Diffusion coefficient of a generalized exclusion process with up to 2 particles a site

Each site of an infinite chain holds 0 to 2 particles. Strings of adjacent sites change at these rates:
10 ⇌ 01: 3 both ways
11 ⇌ 02: 1/2 forward, 1 back
20 ⇌ 11: 1 forward, 1/2 back
21 ⇌ 12: 1 both ways
In equilibrium the sites are independent, and 0, 1, 2 have probabilities 2/5, 2/5, 1/5. Particles are conserved, so there is no gap: if nothing else is conserved, hydrodynamics predicts that a wave of small wave number k relaxes at the rate Dk². Bound the Green–Kubo coefficient D.

Bounds are rounded outwards (lower ones down, upper ones up). Percentages come from the printed bounds, and the one after “at least” is rounded down.

The density is 4/5, and the particle number's variance per site is χ = 14/25. By the Varadhan–Spohn formula, Dχ is the infimum of ΣPc(d + δG)². The sum is over the forward moves, of probability P, rate c and particle displacement d, and δG is the change in any weighted count G of local patterns. G = 0 gives Dχ ≤ (4/25)(3) + (4/25)(1/2) + (2/25) + (2/25) = 18/25, so D ≤ 9/7.

Upper bounds. Let N count a pattern, with * for any site. Scaling one count optimally removes b²/A, where b = ΣPc·d·δG and A = ΣPc·δG². For G = N(12) − N(21), the flux Pc splits by (d, δG) as (1, −1): 48/625, (1, 0): 254/625, (1, 1): 128/625, (1, 2): 4/125. The distinct gains from a pattern of up to 3 sites that contains no 0, alone or less its mirror image:
G | b | A | D ≤
N(12) | 12/125 | 24/125 | 1.200
N(112) | 24/625 | 348/3125 | 1.263
N(122) | 12/625 | 152/3125 | 1.273
N(12) − N(21) | 24/125 | 256/625 | 1.125
N(112) − N(211) | 48/625 | 0.1884 | 1.230
N(122) − N(221) | 24/625 | 0.07782 | 1.252
Together, N(12) − N(21) and N(1*2) − N(2*1) have A = [[256,−104], [−104,320]]/625 and b = (24/125, 0). The weights −A⁻¹b = (−0.540, −0.176) remove b·A⁻¹b, and give D ≤ 1.101.

Lower bounds. Take other reversible rates a, of either sign, on the same moves, such that forward minus backward rates in a window equal h(window less its last site) − h(window less its first). Then ΣPa·δG = 0 for every G, and Cauchy–Schwarz gives Dχ ≥ (ΣPad)²/Σ(Pa²/c).
With each rule padded to 2 sites, take a = 2 for 10→01, 1 for 11→02, 2 for 20→11, and otherwise 0. Then h = 2[1] + 2[2], where brackets test a pattern. So Dχ ≥ (16/25)²/(64/75), and D ≥ 6/7.
With each rule padded to 4 sites, take a = 26 for 0100→0010, 27 for 0101→0011, 20 for 0102→0012, 27 for 1100→1010, 28 for 1101→1011, 21 for 1102→1012, 20 for 2100→2010, 21 for 2101→2011, 14 for 2102→2012, 7 for 0110→0020, 10 for 0111→0021, 12 for 0112→0022, 4 for 1110→1020, 7 for 1111→1021, 9 for 1112→1022, 1 for 2110→2020, 4 for 2111→2021, 6 for 2112→2022, 14 for 0200→0110, 8 for 0201→0111, 2 for 0202→0112, 20 for 1200→1110, 14 for 1201→1111, 8 for 1202→1112, 24 for 2200→2110, 18 for 2201→2111, 12 for 2202→2112, 4 for 0211→0121, 4 for 0212→0122, 4 for 1210→1120, 8 for 1211→1121, 8 for 1212→1122, 4 for 2210→2120, 8 for 2211→2121, 8 for 2212→2122, and otherwise 0. Then h = 26[*1*] + [*11] − 6[*12] + 14[*2*] + 6[*21] + 10[*22] − [1*1] + 6[1*2] + [11*] − 6[111] − 11[112] + 6[12*] − [121] − 12[122] + 6[2*1] + 12[2*2] − 6[21*] − 11[211] − 10[212] + 10[22*] − 12[221] − 22[222]. So Dχ ≥ (808/125)²/(70.18), and D ≥ 1.063.

Optimizing over all patterns, or all such rates, within a window:
sites | independent choices of a | D ≥ | D ≤ | seconds
2 | 2 | 0.8571 | 1.125 | <0.01
3 | 2 | 0.8571 | 1.100 | 0.01
4 | 8 | 1.064 | 1.0948 | 0.09
5 | 16 | 1.071 | 1.0940 | 0.8
6 | 54 | 1.0886 | – | 0.5

So 1.0886 ≤ D ≤ 1.0940, a width of 0.49% of the upper bound. The uncorrelated estimate G = 0 is too high by at least 17%. With the same rates at other densities (a on 5 sites, G on 4):
density | bound from G = 0 | D ≥ | D ≤
20/181 | 2.538 | 2.517 | 2.521
8/25 | 1.968 | 1.866 | 1.883
24/17 | 0.9131 | 0.7747 | 0.7824
180/101 | 0.8824 | 0.8472 | 0.8484